Order of two Bloch levels at k = (0, 1/2) in an oblique lattice with plane group p2

A particle in the infinite continuum has H = −∇² + V, with

V = −0.5 C₁ + 0.4 C₂
C₁ = cos x
C₂ = cos y

The coordinates are the phases bᵢ·r of the cell's reciprocal basis, so ∇² = ∂x² + 0.5∂x∂y + 2∂y², with energies in units of ħ²b₁²/2m. Reciprocal vectors G = (h, j) have integer entries, and |G|² = h² + 0.5hj + 2j².

At Bloch vector k = (0, 1/2), sector A is even under (x, y) → (−x, −y). Sector B is odd under (−x, −y). Bound their lowest levels, E_A and E_B, and Δ = E_B − E_A.

Bounds are rounded outwards (lower ones down, upper ones up). Percentages, and bounds on Δ for this V, come from the printed numbers.

Term by term, V ≥ v = −(0.5×1 + 0.4×1) = −0.9.

Sector A has symmetrized waves of kinetic energy 0.5, 1.25, 1.75, …, of which six are needed.

function | kinetic energy t | mean square
f₁ = cos(y/2) | 0.5 | 1/2
f₂ = cos(x − y/2) | 1.25 | 1/2
f₃ = cos(x + y/2) | 1.75 | 1/2
f₄ = cos(2x − y/2) | 4 | 1/2
f₅ = cos(3y/2) | 4.5 | 1/2
f₆ = cos(x − 3y/2) | 4.75 | 1/2

C₁f₁ = (1/2) f₂ + (1/2) f₃
C₂f₁ = (1/2) f₁ + (1/2) f₅
Vf₁ = 0.2 f₁ − 0.25 f₂ − 0.25 f₃ + 0.2 f₅
C₁f₂ = (1/2) f₁ + (1/2) f₄
C₂f₂ = (1/2) f₃ + (1/2) f₆
Vf₂ = −0.25 f₁ + 0.2 f₃ − 0.25 f₄ + 0.2 f₆

So f₁ has energy θ = 0.5 + 0.2 = 0.7, and squared couplings (after normalization) w₂ = 0.25² = 0.0625, w₃ = 0.25² = 0.0625 and w₅ = 0.2² = 0.04. Orthogonal to f₁ and f₂, H ≥ t + v ≥ 1.75 − 0.9 = 0.85. So E = 0.492 is a lower bound if the Schur complement of H − E on f₁ and f₂ is nonnegative. Each other function lowers that by at most the product of its couplings over t + v − E, which leaves 1/2 × [[a, b], [b, c]], with
a = 0.208 − 0.0625/0.358 − 0.04/3.108 ≥ 0.0205
c = 0.758 − 0.04/0.358 − 0.0625/2.608 − 0.04/3.358 ≥ 0.6103
|b| = |−0.25 + 0.05/0.358| ≤ 0.1104
As a > 0 and ac ≥ b², E_A ≥ 0.492. From above, f₁ + u f₂ has energy (0.7 − 0.5 u + 1.25 u²)/(1 + u²), and u = 0.39 gives E_A ≤ 0.604.

Sector B starts at t = 0.5, 1.25, 1.75, …, of which six are needed.

function | t | mean square
g₁ = sin(y/2) | 0.5 | 1/2
g₂ = sin(x − y/2) | 1.25 | 1/2
g₃ = sin(x + y/2) | 1.75 | 1/2
g₄ = sin(2x − y/2) | 4 | 1/2
g₅ = sin(3y/2) | 4.5 | 1/2
g₆ = sin(x − 3y/2) | 4.75 | 1/2

C₁g₁ = −(1/2) g₂ + (1/2) g₃
C₂g₁ = −(1/2) g₁ + (1/2) g₅
Vg₁ = −0.2 g₁ + 0.25 g₂ − 0.25 g₃ + 0.2 g₅
C₁g₂ = −(1/2) g₁ + (1/2) g₄
C₂g₂ = (1/2) g₃ + (1/2) g₆
Vg₂ = 0.25 g₁ + 0.2 g₃ − 0.25 g₄ + 0.2 g₆

Here θ = 0.5 − 0.2 = 0.3, and w₂ = 0.25² = 0.0625, w₃ = 0.25² = 0.0625 and w₅ = 0.2² = 0.04. Keeping g₁ and g₂, with E = 0.108 below 1.75 − 0.9:
a = 0.192 − 0.0625/0.742 − 0.04/3.492 ≥ 0.0963
c = 1.142 − 0.04/0.742 − 0.0625/2.992 − 0.04/3.742 ≥ 1.0565
|b| = |0.25 + 0.05/0.742| ≤ 0.3174
As a > 0 and ac ≥ b², E_B ≥ 0.108. From above, g₁ + u g₂ has energy (0.3 + 0.5 u + 1.25 u²)/(1 + u²), and u = −0.25 gives E_B ≤ 0.239.

So far −0.496 ≤ Δ ≤ −0.253, which already puts B lower. Now let P project on a sector's n functions of least kinetic energy, listed above or not. Ritz's upper bound ignores the rest. Schur's lower bound keeps the couplings to them, but lowers V to −0.9 among them. Aronszajn's lowers W = V + 0.9 ≥ 0 to WP(PWP)⁻¹PW, and also bounds the second level, which Temple's inequality needs.

sector | n | Ritz (upper) | Schur | Aronszajn | Temple | (upper − best lower)/splitting | time
A | 1 | 0.70 | 0.19 | 0.25 | no bound | 114% | 4 ms
A | 3 | 0.580 | 0.563 | 0.563 | 0.499 | 4.3% | 4 ms
A | 7 | 0.56687 | 0.56646 | 0.56648 | 0.56369 | 0.099% | 4 ms
A | 16 | 0.56652806 | 0.56652783 | 0.56652783 | 0.56652330 | 5.8×10⁻⁵% | 4 ms
B | 1 | 0.30 | 0.02 | 0.07 | −0.46 | 58% | 4 ms
B | 3 | 0.184 | 0.170 | 0.170 | 0.139 | 3.6% | 4 ms
B | 7 | 0.17296 | 0.17248 | 0.17249 | 0.17064 | 0.12% | 4 ms
B | 16 | 0.17254844 | 0.17254820 | 0.17254820 | 0.17254542 | 6.1×10⁻⁵% | 4 ms

Hence −0.39397986 ≤ Δ ≤ −0.39397939, and B is lower. Among all the levels at this k (uncertified), E_A is band 2 and E_B is band 1.

First-order perturbation theory gives Δ = −0.4. Second order gives 0.7 − 0.0625/0.75 − 0.0625/1.25 − 0.04/4 ≈ 0.5567 for A, which is provably too low, by about 2.5% of |Δ|. For B it gives 0.3 − 0.0625/0.75 − 0.0625/1.25 − 0.04/4 ≈ 0.1567, which is provably too low, by about 4.0% of |Δ|.

With λV in place of V, second order predicts Δ ≈ −0.4 λ.

λ | predicted | certified Δ
−1 | 0.400 | [0.393, 0.394]
0.25 | −0.100 | [−0.0999, −0.0998]
0.5 | −0.200 | [−0.200, −0.199]
1 | −0.400 | [−0.394, −0.393]
2 | −0.800 | [−0.770, −0.769]
4 | −1.60 | [−1.45, −1.44]